Two bosons and an impurity in a one-dimensional trap

Two identical bosons A of mass 2 and an atom B of mass 3 move on a continuous line, each in a harmonic trap with ħ = ω = 1. Pairs repel by gδ(x − x′), with g(AA) = 10 and g(AB) = 0.5. E is the second level of odd parity of the internal motion, without the centre of mass's ½.

Bounds are rounded outwards (lower ones down, upper ones up). Gaps come from the printed numbers.

In mass-scaled coordinates this is a plane oscillator, where a pair of reduced mass μ makes a δ line of strength γ = g√μ: 10√1 = 10.000 for AA and 0.5√(6/5) = 0.54772 for AB. Each ordering fills a wedge of angle φ, with cos²φ = 1 × (6/5)/2² = 3/10 (56.79°) for AAB and cos²φ = (6/5) × (6/5)/3² = 4/25 (66.42°) for ABA. Free levels are 2, 4, 4, 6, 6, 6, 8, 8, …, and hard cores on all three pairs give 3 + 180°/56.79° in AAB, so 4 ≤ E ≤ 6.170.

In the free states with (3, 0) and (1, 2) quanta along and across AA, √π V = 10.000 × [[1, 0], [0, 1/2]] + 2 × 0.54772 × [[99/400, −0.0909], [−0.0909, 249/400]] ≈ [[10.271, −0.100], [−0.100, 5.682]], with eigenvalues 5.680 and 10.273, so first order estimates 4 + 5.680/√π = 7.205, beyond even the hard-core value.

Weinstein weakens each line by letting it act on only n Hermite modes. With G their free resolvent, each negative eigenvalue of 1/γ + G(ε) is a level lifted above ε. Take ε = 4.14 and the mode x exp(−x²/2), which leaves 2.64 for the motion across. On one line G = Γ(−1.07)/2Γ(−0.57) = −1.9308. Between lines whose directions differ by θ, √π G = Σⱼ C(2j, j) 4⁻ʲ cos²ʲ⁻¹θ (cos²θ − 2j sin²θ)/(2j + 2 − ε):
AA and AB, θ = 56.79°: √(3/10) × [−1/2.14 + (11/20)/0.14 − (9/32)/1.86 − (351/3200)/3.86 − 0.0391/5.86 + …], so the whole series gives G = 1.0113
AB and the other AB, θ = 180° − 66.42°: −√(4/25) × [−1/2.14 + (19/25)/0.14 − (24/125)/1.86 − (122/3125)/3.86 − 0.00735/5.86 + …], so G = −1.0937.
On AA and the normalized sum of the AB modes (whose coupling to AA gains √2), 1/γ + G = [[0.1000 − 1.9308, 1.4302], [1.4302, 1.8257 − 1.9308 − 1.0937]], with eigenvalues −2.98 and −0.050. Of three free levels under 4.14, one can stay, so E ≥ 4.14. At 4.19, [[−1.290, 0.981], [0.981, −0.338]] lifts one of three, too few.

Rayleigh–Ritz with polynomials in each wedge's polar coordinates gives upper bounds. Gaps are relative to the shift from 4, about 1.06.
n | trial functions | lower | upper | gap | time
1 | hard cores | 4.14 | 6.17 | 192% | 60 ms
2 | 12 | 5.05 | 5.57 | 49% | 60 ms
4 | 40 | 5.06234 | 5.06256 | 0.021% | 70 ms
8 | 84 | 5.062447 | 5.062463 | 0.0015% | 0.10 s
16 | 180 | 5.0624599 | 5.0624623 | 0.00023% | 0.18 s
32 | 288 | 5.06246187 | 5.06246225 | 3.6×10⁻⁵% | 0.43 s
So 5.06246187 ≤ E ≤ 5.06246225. Eight modes give 4.116 without AA (whose trial ⟨V⟩ is 0.097) and 4.838 without AB (whose trial ⟨V⟩ is 0.181).

The same methods enclose the other low levels of this symmetry.
level | free | bounds (lower at n = 8) | all cores hard
lowest | 2 | [3.187950, 3.187995] | 1 + 180°/56.79° ≈ 4.170 in AAB
third | 4 | [5.14450, 5.14466] | 1 + 360°/66.42° ≈ 6.420 in ABA
fourth | 6 | [6.847397, 6.847398] | 1 + 360°/56.79° ≈ 7.339 in AAB
fifth | 6 | [7.037213, 7.037275] | 5 + 180°/56.79° ≈ 8.170 in AAB
sixth | 6 | [7.10751, 7.10791] | 3 + 360°/66.42° ≈ 8.420 in ABA

Scaling all couplings:
g(AA), g(AB) | lower at n = 16 | upper
1, 0.05 | 4.2897747 | 4.2897750
5, 0.25 | 4.8516283 | 4.8516304
20, 1 | 5.2757623 | 5.2757706
100, 5 | 5.908115 | 5.908150